CH₃ torsion in 2-methylpyrrole: the A–E splitting

The CH₃ group of 2-methylpyrrole (SMILES Cc1ccc[nH]1) turns about its C–C bond. In cm⁻¹, on 2π-periodic functions,

H = −5.6 d²/dφ² + V, V = 247(1 − cos 3φ)/2 − 22(1 − cos 6φ)/2.

V was fitted to MP2/def2-TZVP energies along a relaxed scan, and F = 5.6 comes from the reduced moment of inertia; the rounded numbers define H.

H mixes the waves exp(imφ) only within a class of m modulo 3. Let E_A and E_E be the lowest levels for m ≡ 0 and m ≡ 1, and bound δ = E_E − E_A. All claims are about this model, not about experiment.

Bounds, including derived ones, are rounded outwards (lower ones down, upper ones up). Widths, ratios and the difference of two Ritz values come from the printed numbers.

With c = cos 3φ, V = 101.5 − 123.5c + 22c² ≥ 0. The positive function exp(bc) has local energy Hψ/ψ = V + 50.4(bc − b²(1 − c²)). At b = 0.8 that is 69.244 − 83.18c + 54.256c², least at c = 0.767, so by Barta's inequality both levels are at least 37.36.

In plane waves the diagonal is 5.6m² + 112.5, and m is coupled to m ± 3 by −61.75 and to m ± 6 by 5.5. For E_E keep the 3 waves m = −2, 1, 4, whose diagonal entries are 134.9, 118.1, 202.1. The lowest eigenvector of this block is about (0.552, 0.779, 0.298), and gives E_E ≤ 50.8.

Since V ≥ 0 and E_E ≤ 50.8, on the omitted waves H − E_E is at least the diagonal matrix 5.6m² − 50.8, which is 89.2 at m = −5, 223.6 at m = 7, 307.6 at m = −8 and 509.2 at m = 10, and larger beyond. Eliminating them (a Schur complement) therefore takes at most Σₘ H_am H_mb/(5.6m² − 50.8) from the block, as a matrix in a and b. The corners lose 61.75²/89.2 + 5.5²/307.6 = 42.846 at m = −2 and 61.75²/223.6 + 5.5²/509.2 = 17.112 at m = 4; the off-diagonal entries beside them lose −3.81 and −1.52, and the diagonal loses 0.474 at m = 1. With 36.7 subtracted from its diagonal, the lowered block has the positive pivots 55.35, 20.27, 1.4. So E_E ≥ 36.7.

Keeping more waves of least |m| in each class gives:

waves | E_A | E_E | δ | width/final δ | time
1 | ≤ 112.5 | ≤ 118.2 | no bound | – | 1 ms
3 | [42.11, 48.76] | [36.7, 50.8] | [−13, 9] | 180 | 9 ms
5 | [45.133, 45.173] | [45.22, 45.38] | [0.04, 0.25] | 1.7 | 20 ms
7 | [45.142425, 45.142472] | [45.265483, 45.265523] | [0.123011, 0.123098] | 0.00071 | 30 ms
9 | [45.1424305, 45.1424332] | [45.2654888, 45.2654953] | [0.1230556, 0.1230648] | 7.5×10⁻⁵ | 50 ms

With 1 wave the omitted floor, 50.4 at |m| = 3, is not above the rounded upper bound 112.5, so E_A has no Schur bound. Barta's bound misses E_A by 7.8, or 63 times δ, and the Schur bound overtakes it with 3 waves. The two levels' brackets separate with 5 waves. The difference of two Ritz values is no bound: with 3 waves it is 2.0. For 2-methylpyrrole the splitting is 3.6891 to 3.6894 GHz, 0.0220 of the free rotor's value 5.6 cm⁻¹.

Changing one thing at a time:

change | waves | E_A | δ | lower end/0.1230556
CD₃ (F = 2.95) | 13 | [32.915, 32.916] | [0.004539, 0.004540] | 0.0369
CT₃ (F = 2.07) | 13 | [27.576, 27.577] | [0.0004508, 0.0004509] | 0.00366
cos 6φ term dropped | 11 | [52.350, 52.351] | [0.101158, 0.101159] | 0.822
coefficient 247 lowered to 210 | 9 | [40.324, 40.325] | [0.2137, 0.2138] | 1.74
coefficient 247 raised to 280 | 11 | [49.096, 49.097] | [0.07699, 0.07700] | 0.626

Without the term in cos 6φ H is Mathieu's operator with q = 247/50.4 ≈ 4.90079. The deep-well formula 302.4·√(2/π)·q^(3/4)·exp(−4√q) gives 0.1134, which is 1.12 times the certified 0.101158.

Gaps and ratios use the printed bounds unless stated. Intermediate decimals and uncertified values are each rounded from full precision. The final splitting is the row with 9 waves.